A ground-state bootstrap for a spin-½ chain with YXY, ZZ and Z terms

Each site n ∈ ℤ has a spin ½, with Pauli matrices Xₙ, Yₙ, Zₙ, and

H = Σₙ [−YₙXₙ₊₁Yₙ₊₂ + 0.5 ZₙZₙ₊₁ + Zₙ].

Without a trial state, bound ⟨Zₙ⟩ and the energy per site, e, in every translation-invariant ground state.

Bounds are rounded outwards (lower ones down, upper ones up). Widths and percentages come from the printed bounds.

A ground state is stationary and no local operator A can lower its energy, so ⟨[H, A]⟩ = 0 and ⟨A†[H, A]⟩ ≥ 0. Here

[H, Xₙ] = 2i(Yₙ + 0.5Zₙ₋₁Yₙ + 0.5YₙZₙ₊₁ + Yₙ₋₂Xₙ₋₁Zₙ + ZₙXₙ₊₁Yₙ₊₂),
[H, Yₙ] = 2i(−Xₙ − 0.5Zₙ₋₁Xₙ − 0.5XₙZₙ₊₁ − Yₙ₋₁ZₙYₙ₊₁),
[H, Zₙ] = 2i(−Yₙ₋₂Xₙ₋₁Xₙ + Yₙ₋₁YₙYₙ₊₁ − XₙXₙ₊₁Yₙ₊₂).

A semidefinite program over locally translation-invariant density matrices on four spins gives only ⟨Zₙ⟩ ≥ −1. Each line adds one equation, or the real part of one inequality, rescaled and with its strings translated to the origin. It was picked for its gain and brevity, from up to 12 violated ones tried at that step. Its value at the previous optimum and the program's new bound follow. Any last steps that gained almost nothing are left out.
- A = Y₁Y₂Y₃: ⟨2Z₁ + 2X₁Y₂Y₃ + 2Y₁X₂Y₃ + 2Y₁Y₂X₃ + 2Y₁Z₂Y₄ + 2Y₁Z₃Y₄ + Y₁Y₂X₃Z₄ + Z₁X₂Y₃Y₄⟩ = 0 (was −2.00), and now ⟨Zₙ⟩ ≥ −0.908.
- A = Y₁ − iX₁Z₂ − Y₁Z₂: ⟨2Z₁ + Z₁Z₂ − Z₁Z₃ − 6Y₁X₂Y₃ + 2Y₁Y₂X₃ − Z₁Z₂Z₃ − 2Z₁Y₂X₃Y₄⟩ ≤ −1 (was −0.89), and now ⟨Zₙ⟩ ≥ −0.904.

Starting afresh from ⟨Zₙ⟩ ≤ 1:
- A = X₁Y₂ + 2Y₁X₂ − 2iY₁Y₂: ⟨32Z₁ + 21Z₁Z₂ + 4Z₁Z₃ − 13Y₁X₂Y₃ + 6Z₁Z₂Z₃⟩ ≤ −12 (was 63.00), and now ⟨Zₙ⟩ ≤ 0.265.
- A = 2X₁ − 2iY₁ − iY₁Z₂: ⟨23Z₁ + 13Z₁Z₂ + 2Z₁Z₃ − 4X₁Y₂Y₃ − 14Y₁X₂Y₃ + 2Z₁Z₂Z₃⟩ ≤ −10 (was −6.82), and now ⟨Zₙ⟩ ≤ 0.213.

Starting afresh from e ≤ 1.667:
- A = 2X₁X₂ − 2iX₁Y₂ − Y₁Y₂: ⟨32Z₁ + 21Z₁Z₂ + 4Z₁Z₃ − 4X₁Y₂Y₃ − 22Y₁X₂Y₃ − 4Y₁Y₂X₃ + 6Z₁Z₂Z₃ − 8Y₁X₂Y₃Z₄⟩ ≤ −12 (was 66.64), and now e ≤ 0.022.
- A = 2X₁ − iY₁ − X₁Z₂: ⟨6Z₁ + 2Z₁Z₂ − Z₁Z₃ − 12Y₁X₂Y₃ + 2Y₁Y₂X₃ − 2Z₁Z₂Z₃ + 4Y₁X₂Y₃Z₄⟩ ≤ −3 (was 5.11), and now e ≤ −0.312.
- A = X₁ − iY₁: ⟨4Z₁ + 2Z₁Z₂ − 3Y₁X₂Y₃⟩ ≤ −2 (was −0.88), and now e ≤ −0.499.

The state may be averaged over complex conjugation and over the Pauli strings that commute with H, which settles many equations. With the remaining ones that fit the window (for single strings A within it), and the inequalities of all A on k adjacent spins, the bounds are as follows. Widths are those of e, relative to the estimate |e| ≈ 1.16015 from the trial state below.

spins | k | equations | ⟨Zₙ⟩ | e | width / |e| | time
3 | 1 | 0 | −1 to 0.279 | −1.501 to −0.499 | 86% | 0.04 s
4 | 2 | 1 | −0.901 to 0.186 | −1.193 to −0.499 | 60% | 0.09 s
5 | 3 | 4 | −0.343 to −0.104 | −1.186 to −0.979 | 18% | 0.3 s
6 | 4 | 28 | −0.248 to −0.148 | −1.186 to −1.122 | 5.5% | 4 s

A matrix-product state of bond dimension 32 has ⟨Zₙ⟩ = −0.2035 and proves e ≤ −1.16015. On six spins:

conditions | ⟨Zₙ⟩
equations only | −0.698 to 0.914
equations, k = 1 | −0.698 to 0.063
equations, k = 2 | −0.698 to 0.016
equations, k = 3 | −0.280 to −0.128
equations, k = 4 | −0.248 to −0.148
e ≤ −1.16015 only | −0.276 to −0.053
equations, k = 4, e ≤ −1.16015 | −0.211 to −0.148

The interval from commutators, of width 0.100, is 2.2 times narrower than the one from the trial energy, of width 0.223. On six spins positivity alone gives e ≥ −1.186, and commutators add nothing to these digits. Without a trial state, the best bounds are −0.248 ≤ ⟨Zₙ⟩ ≤ −0.148 and −1.186 ≤ e ≤ −1.122. They come from the first table's row for six spins. The programs' certificates are not printed.